A two-dimensional donor with Rashba coupling, in an in-plane Zeeman field

In effective atomic units, H = ½p² + (σ_xp_y − σ_yp_x) − σ_x − 1/r, with Pauli matrices σ. Enclose E, the second level with even parity under x → −x combined with σ_x, in the 2D continuum.

Bounds are rounded outwards (lower ones down, upper ones up). Gaps and percentages come from the printed numbers.

Without the attraction, H₀ has the lowest band ½p² − √((p_y − 1)² + p_x²). At its minimum the spin lies along the field, and the energy is E₀ = −1²/2 − 1 = −1.5. Below, a label (m, spin) stands for its normalized projection on the mirror sector, so that m = 0 with ↑ has the spinor (|↑⟩ + |↓⟩)/√2.

Giving 0.195p² to the attraction puts its second level in this sector, n = 3/2, at −(2/9)/0.39. Then the band of H₀ − 0.195p² starts at −1²/1.22 − 1 = −111/61. Together, E ≥ −2.3895.

To prove E ≥ ε, show that H − ε has at most one negative eigenvalue. For a share t of the kinetic energy, write H − ε = [t(p² + λ²)/2 − 1/r] + W. The bracket is diagonal in the Sturmians, which are Coulomb functions with the common exponent λ and ⟨1/r⟩ = 1. Its entries are tλn − 1, with n = radial nodes + |m| + ½, so only the first few are negative. If W ≥ 0, then W ≥ WP(PWP)⁻¹PW for any projector P (Aronszajn), and with P on a few Sturmians that leaves a finite matrix.

Now P takes all Sturmians with n ≤ N. The upper bound is Rayleigh–Ritz's in the same shells, with its own λ, and both are checked in interval arithmetic.
N | functions | λ | t | lower | upper | gap/binding | seconds, given λ
3/2 | 4 | 1.6 | 0.31 | −2.13 | −1.22 | 3.1 | 0.009
5/2 | 9 | 1.6 | 0.23 | −1.95 | −1.58 | 1.3 | 0.01
9/2 | 25 | 1.6 | 0.168 | −1.817 | −1.768 | 0.17 | 0.01
13/2 | 49 | 1.2 | 0.217 | −1.7962 | −1.7905 | 0.019 | 0.02
19/2 | 100 | 1.2 | 0.216 | −1.793566 | −1.793398 | 5.7e-4 | 0.03
27/2 | 196 | 1.2 | 0.21 | −1.79349270 | −1.79349135 | 4.6e-6 | 0.05
39/2 | 400 | 1.2 | 0.21 | −1.79349205603 | −1.79349205541 | 2.1e-9 | 0.2
The binding energy obeys 0.29349205541 ≤ E₀ − E ≤ 0.29349205603, and relative gaps use its lower end. The earlier lower bound falls short of the best upper one by 203% (shared kinetic energy).

Keeping only the lowest angular momenta, at N = 19/2 and the same λ, with t searched afresh:
max abs(m) | its weight in ψ at N = 39/2 (uncertified) | lower | upper
0 | 0.0676 | −2.54 | −1.22
1 | 0.2961 | −2.01 | −1.67
2 | 0.3715 | −1.90 | −1.742
3 | 0.1848 | −1.839 | −1.765
4 | 0.0601 | −1.808 | −1.7852

The best Ritz function's moments (uncertified) are ⟨1/r⟩ ≈ 0.564, ⟨r⟩ ≈ 2.60, ⟨σ_xp_y − σ_yp_x⟩ ≈ −1.14 and ⟨σ_x⟩ ≈ 0.943.

Other levels, bounded the same way:
sector | level | lower | upper | level − E ≥ | ≤
odd mirror parity | 1 | −2.30199 | −2.30198 | −0.50850 | −0.50848
even mirror parity | 1 | −3.75725 | −3.75723 | −1.96376 | −1.96373

Varying the Zeeman field:
Zeeman field | E₀ | binding at least | at most
0 | −0.5 | 0.58113 | 0.58114
0.5 | −1 | 0.34376 | 0.34377
1 | −1.5 | 0.29349 | 0.29350
2 | −2.5 | 0.26257 | 0.26258
4 | −4.5 | 0.24454 | 0.24455